Three electrons on a ring with a lattice of four wells

Three electrons (ħ = m = 1) move in the continuum on a ring of circumference 8, with −4 ≤ x ≤ 4, in the potential v(x) = −2 cos(πx). They have the softened Coulomb repulsion w(r) = 1/√(r² + 1) along the chord r = (8/π)|sin(πΔx/8)|. E is the lowest doublet without flux. What does a flux Φ of half a quantum do?

Bounds, including those on w and one-electron levels, are rounded outwards (lower ones down, upper ones up). Gaps come from the printed numbers.

The lowest one-electron levels are:
Φ | orbital | free wavenumber | energy to first order in v | certified at least
0 | 1 | 0 | 0 + 0 | −0.380
0 | 2, 3 | ±(1/4)π | 0.308 + 0 ± 0 | −0.167, −0.167
0 | 4, 5 | ±(1/2)π | 1.234 + 0 ± 1.000 | 0.142, 2.121
½ | 1, 2 | ±(1/8)π | 0.077 + 0 ± 0 | −0.324, −0.324
½ | 3, 4 | ±(3/8)π | 0.694 + 0 ± 0 | 0.035, 0.035
Dropping w gives E ≥ −2 × 0.380 − 0.167 = −0.927, and w ≥ w(8/π) ≥ 0.365 for each of three pairs raises that to 0.168.

A preliminary trial state gives E ≤ 0.58. Bazley's inequality w ≥ P[P(w + c)⁻¹P]⁻¹P − c holds for any projection P and shift c > 0. If P keeps the orbital products with energy under the cutoff 0.58 + 3c, all others stay at or above 0.58, and a finite matrix gives the bound. Projected singly, the pairs in the orbitals (1,1,2), even or odd under exchange, would trade means for harmonic means:
pair | number | ⟨w⟩ | 1/⟨1/(w + 0.7)⟩ − 0.7
(1,1) even | 1 | 0.570 | 0.539
(1,2) odd | 1.5 | 0.571 − 0.137 ≈ 0.434 | 0.427
(1,2) even | 0.5 | 0.571 + 0.137 ≈ 0.708 | 0.676
First order is about −0.927 + 0.570 + 1.5 × 0.434 + 0.5 × 0.708 ≈ 0.648. The cutoff 2.68 keeps 46 doublets and gives 0.571.

Rayleigh–Ritz gives upper bounds, and gaps are relative to w's effect, 1.50.
c | cutoff | states | lower | upper | gap | time
0.7 | 2.68 | 46 | 0.5713 | 0.5751 | 0.25% | 70 ms
2 | 6.58 | 136 | 0.57404 | 0.57430 | 0.017% | 90 ms
5 | 15.58 | 504 | 0.5742228 | 0.5742271 | 0.00029% | 0.30 s
At the fixed cutoff 6.58, c = 0.1 gives 0.57340, c = 1 gives 0.57389, c = 2 gives 0.57404 and c = 2.2 gives only the omitted states' 6.58 − 3 × 2.2 = −0.02. Altogether 0.5742228 ≤ E ≤ 0.5742271.

The same method encloses the other states.
state | bound without w | main orbitals and weight | lower | upper | minus E
lowest quartet at Φ = 0 | −0.714 | degenerate | 0.6585177 | 0.6585186 | [0.0842906, 0.0842958]
lowest doublet at Φ = ½ | −0.972 | degenerate | 0.5309701 | 0.5309745 | [−0.0432570, −0.0432483]
lowest quartet at Φ = ½ | −0.613 | degenerate | 0.762987 | 0.763005 | [0.1887599, 0.1887822]
The flux lowers the ground state by between 0.0432483 and 0.0432570. The ground state is a doublet at both fluxes.

Other repulsions give:
w | ground state at Φ = 0 | at Φ = ½ | shift
0.1/√(r² + 1) | doublet [−0.77002, −0.77001] | doublet [−0.81373, −0.81372] | [−0.04372, −0.04370]
0.25/√(r² + 1) | doublet [−0.53865, −0.53864] | doublet [−0.58238, −0.58237] | [−0.04374, −0.04372]
0.5/√(r² + 1) | doublet [−0.16062, −0.16060] | doublet [−0.20427, −0.20426] | [−0.04367, −0.04364]
1.5/√(r² + 1) | doublet [1.29022, 1.29024] | doublet [1.24751, 1.24753] | [−0.04273, −0.04269]